The minimal polynomial of the Majorana–Hubbard model on a tree of six sites

The γᵢ are Hermitian, with γᵢγⱼ + γⱼγᵢ = 2δᵢⱼ, and act on 8 states, of both fermion parities. A string is a Hermitian product such as iγ₁γ₂, and squares to 1. Without writing a matrix, find the lowest eigenvalue E₀ of
  (a) H = 2iγ₁γ₂ + 3iγ₂γ₃ − iγ₃γ₄ + 2iγ₄γ₅ + 2iγ₄γ₆ − 2γ₂γ₃γ₄γ₅
  (b) H = −2iγ₁γ₂ − iγ₂γ₃ + iγ₃γ₄ − iγ₄γ₅ − iγ₄γ₆ + 3γ₁γ₂γ₃γ₄ + γ₂γ₃γ₄γ₅ + γ₂γ₃γ₄γ₆

Bounds are rounded outwards (lower ones down, upper ones up). Percentages come from the rounded numbers as printed, and are rounded up.

(a) In H², only commuting pairs leave cross terms:
  2(2iγ₁γ₂)(−iγ₃γ₄) = 4γ₁γ₂γ₃γ₄
  2(2iγ₁γ₂)(2iγ₄γ₅) = −8γ₁γ₂γ₄γ₅
  2(2iγ₁γ₂)(2iγ₄γ₆) = −8γ₁γ₂γ₄γ₆
  2(3iγ₂γ₃)(2iγ₄γ₅) = −12γ₂γ₃γ₄γ₅
  2(3iγ₂γ₃)(2iγ₄γ₆) = −12γ₂γ₃γ₄γ₆
  2(3iγ₂γ₃)(−2γ₂γ₃γ₄γ₅) = 12iγ₄γ₅
  2(−iγ₃γ₄)(−2γ₂γ₃γ₄γ₅) = −4iγ₂γ₅
  2(2iγ₄γ₅)(−2γ₂γ₃γ₄γ₅) = 8iγ₂γ₃
Multiplying on,
  H² = 26 + 4γ₁γ₂γ₃γ₄ − 8γ₁γ₂γ₄γ₅ − 8γ₁γ₂γ₄γ₆ − 12γ₂γ₃γ₄γ₅ − 12γ₂γ₃γ₄γ₆ + 12iγ₄γ₅ − 4iγ₂γ₅ + 8iγ₂γ₃
  H³ = 72 + 88iγ₁γ₂ + 150iγ₂γ₃ − 42iγ₃γ₄ + 120iγ₄γ₅ + 104iγ₄γ₆ − 108γ₂γ₃γ₄γ₅ − 12iγ₁γ₄ + 16γ₁γ₃γ₅γ₆ − 12iγ₂γ₅ − 12iγ₂γ₆ − 24γ₁γ₂γ₄γ₅ − 8γ₂γ₄γ₅γ₆ − 16γ₂γ₃γ₄γ₆
  H⁴ = 1332 + 208γ₁γ₂γ₃γ₄ − 416γ₁γ₂γ₄γ₅ − 416γ₁γ₂γ₄γ₆ − 816γ₂γ₃γ₄γ₅ − 624γ₂γ₃γ₄γ₆ + 816iγ₄γ₅ − 208iγ₂γ₅ + 704iγ₂γ₃ − 96iγ₃γ₄ + 192iγ₁γ₂ + 192iγ₄γ₆

Try H⁴ = a + bH + cH² + dH³. Four of the coefficients require
  γ₁γ₂γ₃γ₄: 4c = 208
  iγ₁γ₄: −12d = 0
  iγ₁γ₂: 2b + 88d = 192
  constant: a + 26c + 72d = 1332
The only solution is a = −20, b = 96, c = 52, d = 0, and it fits every string. No lower degree works, so the eigenvalues are exactly the roots of x⁴ − 52x² − 96x + 20. At x = −5.94 − u, it is u⁴ + 23.76u³ + 159.7016u² + 316.57…u + 0.425…, which has no zero for u ≥ 0, and at x = −5.93 it has the other sign, about −2.72. So the lowest root lies between −5.94 and −5.93.

For comparison, start from the uniform mixture with iγ₂γ₃ = iγ₄γ₆ = −1. With c = cos θ and s = sin θ, U = exp(iθG/2) has U†PU = cP + i·sPG if P anticommutes with G. Apply U in turn for
  G = iγ₁γ₃, c₁ = 4/5, s₁ = 3/5
  G = iγ₃γ₆, c₂ = 40/41, s₂ = −9/41
Only products of the fixed strings have nonzero means in the starting state, so ⟨iγ₁γ₂⟩ = −s₁ = −3/5, ⟨iγ₂γ₃⟩ = −c₁c₂ = −32/41, ⟨iγ₃γ₄⟩ = −s₂ = 9/41, ⟨iγ₄γ₅⟩ = ⟨γ₂γ₃γ₄γ₅⟩ = 0, ⟨iγ₄γ₆⟩ = −c₂ = −40/41. This gives ⟨H⟩ = 2·(−3/5) + 3·(−32/41) − 9/41 + 2·(−40/41) = −1171/205 ≤ −5.7121. So −5.94 ≤ E₀ ≤ −5.93, and that state misses at most 3.9% of E₀.

(b) The cross terms are
  2(−2iγ₁γ₂)(iγ₃γ₄) = 4γ₁γ₂γ₃γ₄
  2(−2iγ₁γ₂)(−iγ₄γ₅) = −4γ₁γ₂γ₄γ₅
  2(−2iγ₁γ₂)(−iγ₄γ₆) = −4γ₁γ₂γ₄γ₆
  2(−2iγ₁γ₂)(3γ₁γ₂γ₃γ₄) = 12iγ₃γ₄
  2(−iγ₂γ₃)(−iγ₄γ₅) = −2γ₂γ₃γ₄γ₅
  2(−iγ₂γ₃)(−iγ₄γ₆) = −2γ₂γ₃γ₄γ₆
  2(−iγ₂γ₃)(3γ₁γ₂γ₃γ₄) = 6iγ₁γ₄
  2(−iγ₂γ₃)(γ₂γ₃γ₄γ₅) = 2iγ₄γ₅
  2(−iγ₂γ₃)(γ₂γ₃γ₄γ₆) = 2iγ₄γ₆
  2(iγ₃γ₄)(3γ₁γ₂γ₃γ₄) = −6iγ₁γ₂
  2(iγ₃γ₄)(γ₂γ₃γ₄γ₅) = −2iγ₂γ₅
  2(iγ₃γ₄)(γ₂γ₃γ₄γ₆) = −2iγ₂γ₆
  2(−iγ₄γ₅)(γ₂γ₃γ₄γ₅) = 2iγ₂γ₃
  2(−iγ₄γ₆)(γ₂γ₃γ₄γ₆) = 2iγ₂γ₃
Multiplying on,
  H² = 19 + 4γ₁γ₂γ₃γ₄ − 4γ₁γ₂γ₄γ₅ − 4γ₁γ₂γ₄γ₆ + 12iγ₃γ₄ − 2γ₂γ₃γ₄γ₅ − 2γ₂γ₃γ₄γ₆ + 6iγ₁γ₄ + 2iγ₄γ₅ + 2iγ₄γ₆ − 6iγ₁γ₂ − 2iγ₂γ₅ − 2iγ₂γ₆ + 4iγ₂γ₃
  H³ = 24 − 86iγ₁γ₂ − 45iγ₂γ₃ + 49iγ₃γ₄ − 33iγ₄γ₅ − 33iγ₄γ₆ + 93γ₁γ₂γ₃γ₄ + 27γ₂γ₃γ₄γ₅ + 27γ₂γ₃γ₄γ₆ − 8iγ₁γ₄ − 10iγ₂γ₅ − 10iγ₂γ₆ − 2γ₁γ₂γ₄γ₅ − 2γ₁γ₂γ₄γ₆
  H⁴ = 665 + 248γ₁γ₂γ₃γ₄ − 152γ₁γ₂γ₄γ₅ − 152γ₁γ₂γ₄γ₆ + 488iγ₃γ₄ − 44γ₂γ₃γ₄γ₅ − 44γ₂γ₃γ₄γ₆ + 228iγ₁γ₄ + 44iγ₄γ₅ + 44iγ₄γ₆ − 292iγ₁γ₂ − 76iγ₂γ₅ − 76iγ₂γ₆ + 120iγ₂γ₃

Try H⁴ = a + bH + cH² + dH³. Four of the coefficients require
  γ₁γ₂γ₄γ₅: −4c − 2d = −152
  iγ₁γ₄: 6c − 8d = 228
  constant: a + 19c + 24d = 665
  iγ₁γ₂: −2b − 6c − 86d = −292
The only solution is a = −57, b = 32, c = 38, d = 0, which fits every string and gives x⁴ − 38x² − 32x + 57. At x = −5.51 − u, it is u⁴ + 22.04u³ + 144.1606u² + 282.37…u + 1.37…, and at x = −5.5 it is −1.4375. So the lowest root lies between −5.51 and −5.5.

For comparison, start from the uniform mixture with iγ₁γ₂ = iγ₄γ₆ = 1. Apply U in turn for
  G = iγ₃γ₆, c₁ = 3/5, s₁ = 4/5
  G = iγ₁γ₃, c₂ = 3/5, s₂ = −4/5
  G = iγ₅γ₆, c₃ = 21/29, s₃ = −20/29
Then ⟨iγ₁γ₂⟩ = c₂ = 3/5, ⟨iγ₂γ₃⟩ = −s₂ = 4/5, ⟨iγ₃γ₄⟩ = s₁c₂ = 12/25, ⟨iγ₄γ₅⟩ = −c₁s₃ = 12/29, ⟨iγ₄γ₆⟩ = c₁c₃ = 63/145, ⟨γ₁γ₂γ₃γ₄⟩ = −s₁ = −4/5, ⟨γ₂γ₃γ₄γ₅⟩ = −c₁s₂s₃ = −48/145, ⟨γ₂γ₃γ₄γ₆⟩ = c₁s₂c₃ = −252/725. This gives ⟨H⟩ = −2·(3/5) − 4/5 + 12/25 − 12/29 − 63/145 + 3·(−4/5) − 48/145 − 252/725 = −3949/725 ≤ −5.4468. So −5.51 ≤ E₀ ≤ −5.5, and that state misses at most 1.2% of E₀.